Second-order bounds on the P–H midpoint density in phosphonium

Phosphonium, PH₄⁺, is a regular tetrahedron with twofold axes x, y and z. It has P–H = 1.41 Å. Ĥ is the Coulomb Hamiltonian of 8 electrons (10 more are frozen) in 8 orbitals: 3a₁² 2t₂⁶ of Hartree–Fock (RHF) in cc-pVDZ, and the 4 virtual combinations closest to the STO-3G space. Its rounded integrals define a finite-basis problem, not the continuum one. Energies are in Eh, with totals counted from E(RHF) = −342.785 Eh. The Fock levels are 3a₁ −1.173 (63% on P), 2t₂ −0.831 (54% on H), 4a₁ 0.120 (63% on H) and 3t₂ 0.168 (54% on P). Percentages are uncertified weights of orbitals on sets of like atoms and, below, of vectors in excitations i → a of the RHF determinant (only the largest are listed).

ψ is the lowest of 468 ¹A states (in D₂), and A is the P–H midpoint density, the density of all electrons halfway between those nuclei, averaged over the 4 such bonds (in a₀⁻³). Operators are projected on these states. Enclose ⟨A⟩ in ψ with a width quadratic in the error of the trial states φ: configuration interaction with at most a given number of unpaired electrons, the seniority. A sharp floor under the second level may be used. Bounds are rounded outwards. Widths are taken from the printed bounds; other table entries, intermediate steps and diagnostics use unrounded values.

As exceptions, shares of the width and ratios quoted in the text come from the printed numbers. The bound s on the sine of φ's angle to ψ is rounded up.

The one-electron matrix of A has the rounded eigenvalues 0 (×4), 0.0276 (×3), 0.0304, and the frozen electrons add 0.0108. Filling the unrounded ones from either end with 4 pairs gives A₋ = 0.01 ≤ A ≤ A₊ = 0.238. The second ¹A level (89% 2t₂ → 3t₂), rounded down, is β = 0.595. A verified Cholesky factorization of Ĥ − β plus a rank-one term proves that only ψ lies below it (this step needs the whole matrix, and is not timed below). Let E and a be the means in φ, r = (Ĥ − E)φ, σ = ‖r‖ and f = (A − a)φ. By Temple and Eckart, the sine of φ's angle to ψ is at most s = σ/√(σ² + (β − E)²).

For x ⊥ φ, subtracting [Ĥ, |x⟩⟨φ| − |φ⟩⟨x|] from A leaves ⟨A⟩ unchanged since ψ is an eigenstate (the hypervirial theorem). In φ, the mean becomes a′ = a − 2⟨r, x⟩ and the spread ρ = ‖f − Kx‖, where K is Ĥ − E projected off φ. Splitting ψ along and across φ then puts ⟨A⟩ between a′ ∓ 2sρ + s²(A∓ − a′ ∓ 2σ‖x‖), and solving Kx ≈ f removes the term linear in s.

Seniority 4 has E = −0.0600 and σ = 0.03226, so s = 0.03226/√(0.03226² + 0.6550²) ≈ 0.0492. It has a = 0.170594, ‖f‖ = 0.03144 and ⟨r, f⟩ = 2.74×10⁻⁶. On f, K has mean 0.86671 and root mean square 0.87807, so the best multiple is x = (0.86671/0.87807²) f = 1.12 f, with ρ = 0.03144×√(1 − (0.86671/0.87807)²) ≈ 0.00504. With x minimizing ρ among m vectors f, Kf, …:
m | ms | ρ | ‖x‖ | a′ | 2sρ | lower | upper
0 | – | 0.0314 | 0 | 0.170594 | 0.00309 | 0.1671 | 0.1739
1 | 0.9 | 0.00504 | 0.0353 | 0.170588 | 0.000496 | 0.1696 | 0.1713
2 | 2 | 0.00236 | 0.0366 | 0.170559 | 0.000232 | 0.1699 | 0.1710
4 | 4 | 0.000487 | 0.0372 | 0.170583 | 4.80×10⁻⁵ | 0.17014 | 0.17080
8 | 6 | 1.31×10⁻⁵ | 0.0373 | 0.170581 | 1.29×10⁻⁶ | 0.17018 | 0.17076

At m = 8 the bounds are 0.170581 − 1.29×10⁻⁶ − 0.00242×(0.1606 + 0.0024) and 0.170581 + 1.29×10⁻⁶ + 0.00242×(0.0674 + 0.0024). The two terms in ρ are then 0.44% of the width, against 91% at m = 0. The last x is 80% 2t₂ → 3t₂ and 14% 3a₁ → 4a₁, and its largest contributions to a′ − a are −4.8×10⁻⁵ (2t₂³ → 3t₂³), 4.3×10⁻⁵ (3a₁ 2t₂² → 4a₁ 3t₂²) and −8.4×10⁻⁶ (3a₁ 2t₂³ → 4a₁ 3t₂³).

Diagonalization gives 0.17057, from which these errors are counted. Each row uses the first m within 15% of its best width, and the last column divides its width by 0.00116, the distance from RHF's 0.17173 to the uncertified true 0.17057 (A₋ or A₊ marks a bound no better than that):
φ | dimension | σ | s | error of a | of the last a′ | width at m = 0 | m used | lower | upper | relative width
RHF | 1 | 0.289 | 0.438 | 0.0012 | 0.00099 | 0.12 | 2 | 0.132 | 0.193 | 53
seniority 0 | 70 | 0.250 | 0.378 | 0.00093 | 0.00066 | 0.086 | 2 | 0.142 | 0.187 | 39
seniority 2 | 150 | 0.250 | 0.377 | 0.00093 | 0.00066 | 0.086 | 2 | 0.142 | 0.187 | 39
seniority 4 | 414 | 0.0323 | 0.0492 | 1.9×10⁻⁵ | 5.6×10⁻⁶ | 0.0068 | 8 | 0.17018 | 0.17076 | 0.50
seniority 6 | 454 | 0.0256 | 0.0391 | 1.1×10⁻⁵ | 3.3×10⁻⁶ | 0.0054 | 8 | 0.17032 | 0.17069 | 0.32

From seniority 0 to seniority 6, s falls 9.7-fold, the plain width 16-fold and the corrected one 120-fold. The RHF value, 0.171729, is first excluded by seniority 4, and seniority 6 proves that correlation in this space lowers ⟨A⟩ by 0.00103 to 0.00141 a₀⁻³. Of the uncertified shift, −0.00116, changes of occupation (chiefly 3a₁ −0.014, 2t₂ −0.076, 4a₁ +0.027 and 3t₂ +0.062) supply −0.00103. The other −0.00013 is off-diagonal, A_pq times the density matrix, with its largest term from 2t₂–3t₂ (6×0.0129×(−0.00142) ≈ −0.00011).

Changing P–H from 1.41 Å, with new orbitals, seniority 6 gives:
P–H | RHF | range | s | m | ρ | a′ | lower | upper
1.20 Å | 0.218 | [0.046, 0.281] | 0.022 | 8 | 8.0×10⁻⁶ | 0.21761 | 0.21752 | 0.21764
1.60 Å | 0.1421 | [0.002, 0.197] | 0.066 | 8 | 1.6×10⁻⁵ | 0.14005 | 0.13944 | 0.14031
1.90 Å | 0.0999 | [0, 0.135] | 0.14 | 8 | 3.9×10⁻⁵ | 0.0965 | 0.0945 | 0.0973
2.30 Å | 0.0558 | [0, 0.0717] | 0.32 | 8 | 0.00010 | 0.0512 | 0.0458 | 0.0536

So ⟨A⟩ falls at each step from 1.20 Å to 2.30 Å.